Frustrating spins 1/2 and 1 on a butterfly with four outer sites

Sites 1, 2 have spin s = 1/2; sites 3…8 have spin s = 1. H = Σ J Sᵢ·Sⱼ over 13 bonds:
J = 1 on 1–3, 1–4, 2–3, 2–4, 3–5, 3–7, 4–6, 4–8
J = −1 on 1–2
J = x on 1–5, 1–6, 2–7, 2–8
As x rises from 0, bound the first point x* at which the ground state's total spin changes.

Bounds are rounded outwards (lower ones down, upper ones up), and the intercepts and slopes of the states' lines are rounded up. Percentages come from the printed bounds.

Write H = A + xB. For x ≤ 0, Lieb–Mattis applies to the sublattices {1,2,5,6,7,8} and {3,4}, of spins 2×1/2 + 4×1 = 5 and 2×1 = 2, so S = 3. Let E be the lowest energy with S = 3, and F that of the other 7 sectors. Certified diagonalization (<0.1 s) gives, at x = 0:
S | multiplets | energy ≥ | slope ⟨B⟩ ≤
0 | 51 | −6.851 | 0.067
1 | 127 | −7.337 | 0.734
2 | 145 | −7.756 | 1.314
3 | 113 | −8.140 | 1.881
4 | 64 | −5.530 | 1.859
5 | 26 | −2.440 | 1.827
6 | 7 | 1.335 | 1.811
The one sector left out has energy ≥ 5.749.

Split B into solvable pieces, with S(…) summing spins:
  S₁·S(5,6) ≥ −(1/2)×(2 + 1) = −1.5; likewise S₂·S(7,8)
So B ≥ −2×1.5 = −3. By Weyl, F ≥ −7.756 − 3x while E's state at x = 0 gives E ≤ −8.139 + 1.881x, so x* ≥ 0.383/4.881 ≥ 0.0784.

E and F are concave, so they lie above their chords and below their states' lines ⟨A⟩ + x⟨B⟩. The spin holds while one of E's lines is under F's chords, and has changed once one of F's lines is under E's chords. A coarse scan first finds the spin changed at x = 1, so start there.
x = 1: E ≥ −6.348 with line −7.822 + 1.476x, and F ≥ −7.501 (S = 1) with line −5.061 − 2.438x.
  −8.139 + 1.881x minus F's chord is −0.383 at 0 and 1.243 at 1, so x* ≥ 1×0.383/1.626 ≥ 0.23.
  −5.061 − 2.438x minus E's chord is 3.079 at 0 and −1.151 at 1, so x* ≤ 1×3.079/4.23 ≤ 0.73.
x = 0.5: E ≥ −7.211 with line −8.123 + 1.827x, and F ≥ −7.11 (S = 2) with line −7.74 + 1.262x.
  [0, 0.5] is safe: at worst, at 0.5, −7.209 < −7.110.
  −8.123 + 1.827x minus F's chord is −0.0995 at 0.5 and 1.205 at 1, so x* ≥ 0.5 + 0.5×0.0995/1.3045 ≥ 0.53.
  −7.74 + 1.262x minus E's chord is 0.102 at 0.5 and −0.13 at 1, so x* ≤ 0.5 + 0.5×0.102/0.232 ≤ 0.72.
x = 0.6: E ≥ −7.029 with line −8.112 + 1.806x, and F ≥ −6.985 (S = 2) with line −7.729 + 1.242x.
  [0.5, 0.6] is safe: at worst, at 0.6, −7.028 < −6.985.
  −8.112 + 1.806x minus F's chord is −0.0434 at 0.6 and 1.195 at 1, so x* ≥ 0.6 + 0.4×0.0434/1.2384 ≥ 0.614.
  −7.729 + 1.242x minus E's chord is 0.0452 at 0.6 and −0.139 at 1, so x* ≤ 0.6 + 0.4×0.0452/0.1842 ≤ 0.699.
x = 0.75: E ≥ −6.762 with line −8.077 + 1.756x, and F ≥ −6.946 (S = 1) with line −5.779 − 1.553x.
  −8.112 + 1.806x minus F's chord is −0.0434 at 0.6 and 0.1885 at 0.75, so x* ≥ 0.6 + 0.15×0.0434/0.2319 ≥ 0.628.
  −7.729 + 1.242x minus E's chord is 0.0452 at 0.6 and −0.0355 at 0.75, so x* ≤ 0.6 + 0.15×0.0452/0.0807 ≤ 0.685.
x = 0.65: E ≥ −6.9391 with line −8.1036 + 1.7917x, and F ≥ −6.9229 (S = 2) with line −7.7206 + 1.2275x.
  [0.6, 0.65] is safe: at worst, at 0.65, −6.938 < −6.923.
  −8.1036 + 1.7917x minus F's chord is −0.016095 at 0.65 and 0.186175 at 0.75, so x* ≥ 0.65 + 0.1×0.016095/0.20227 ≥ 0.657.
  −7.7206 + 1.2275x minus E's chord is 0.016375 at 0.65 and −0.037975 at 0.75, so x* ≤ 0.65 + 0.1×0.016375/0.05435 ≤ 0.681.
x = 0.69: E ≥ −6.8676 with line −8.095 + 1.779x, and F ≥ −6.9214 (S = 0) with line −6.6826 − 0.346x.
  −8.1036 + 1.7917x minus F's chord is −0.016095 at 0.65 and 0.054073 at 0.69, so x* ≥ 0.65 + 0.04×0.016095/0.070168 ≥ 0.6591.
  −6.6826 − 0.346x minus E's chord is 0.0316 at 0.65 and −0.05374 at 0.69, so x* ≤ 0.65 + 0.04×0.0316/0.08534 ≤ 0.6649.
x = 0.662: E ≥ −6.9176 with line −8.1012 + 1.7881x, and F ≥ −6.9121 (S = 0) with line −6.7018 − 0.3175x.
  [0.65, 0.662] is safe: at worst, at 0.662, −6.917 < −6.913.
  −8.1036 + 1.7917x minus F's chord is −0.0053946 at 0.662 and 0.054073 at 0.69, so x* ≥ 0.662 + 0.028×0.0053946/0.0594676 ≥ 0.6645.
  −6.7018 − 0.3175x minus E's chord is 0.005615 at 0.662 and −0.053275 at 0.69, so x* ≤ 0.662 + 0.028×0.005615/0.05889 ≤ 0.6647.

So 0.6645 ≤ x* ≤ 0.6647. The width is 0.030% of the lower end, and Weyl's bound reached 12% of that end. To first order in x, S = 2 would cross at (−7.756 + 8.14)/(1.881 − 1.314) ≈ 0.677. Classical spins start to cant near 0.667. Further diagonalization finds a ground state with S = 0 at x = 0.666; S = 1 at x = 1, 1.5, 2, 3, 5 and 10.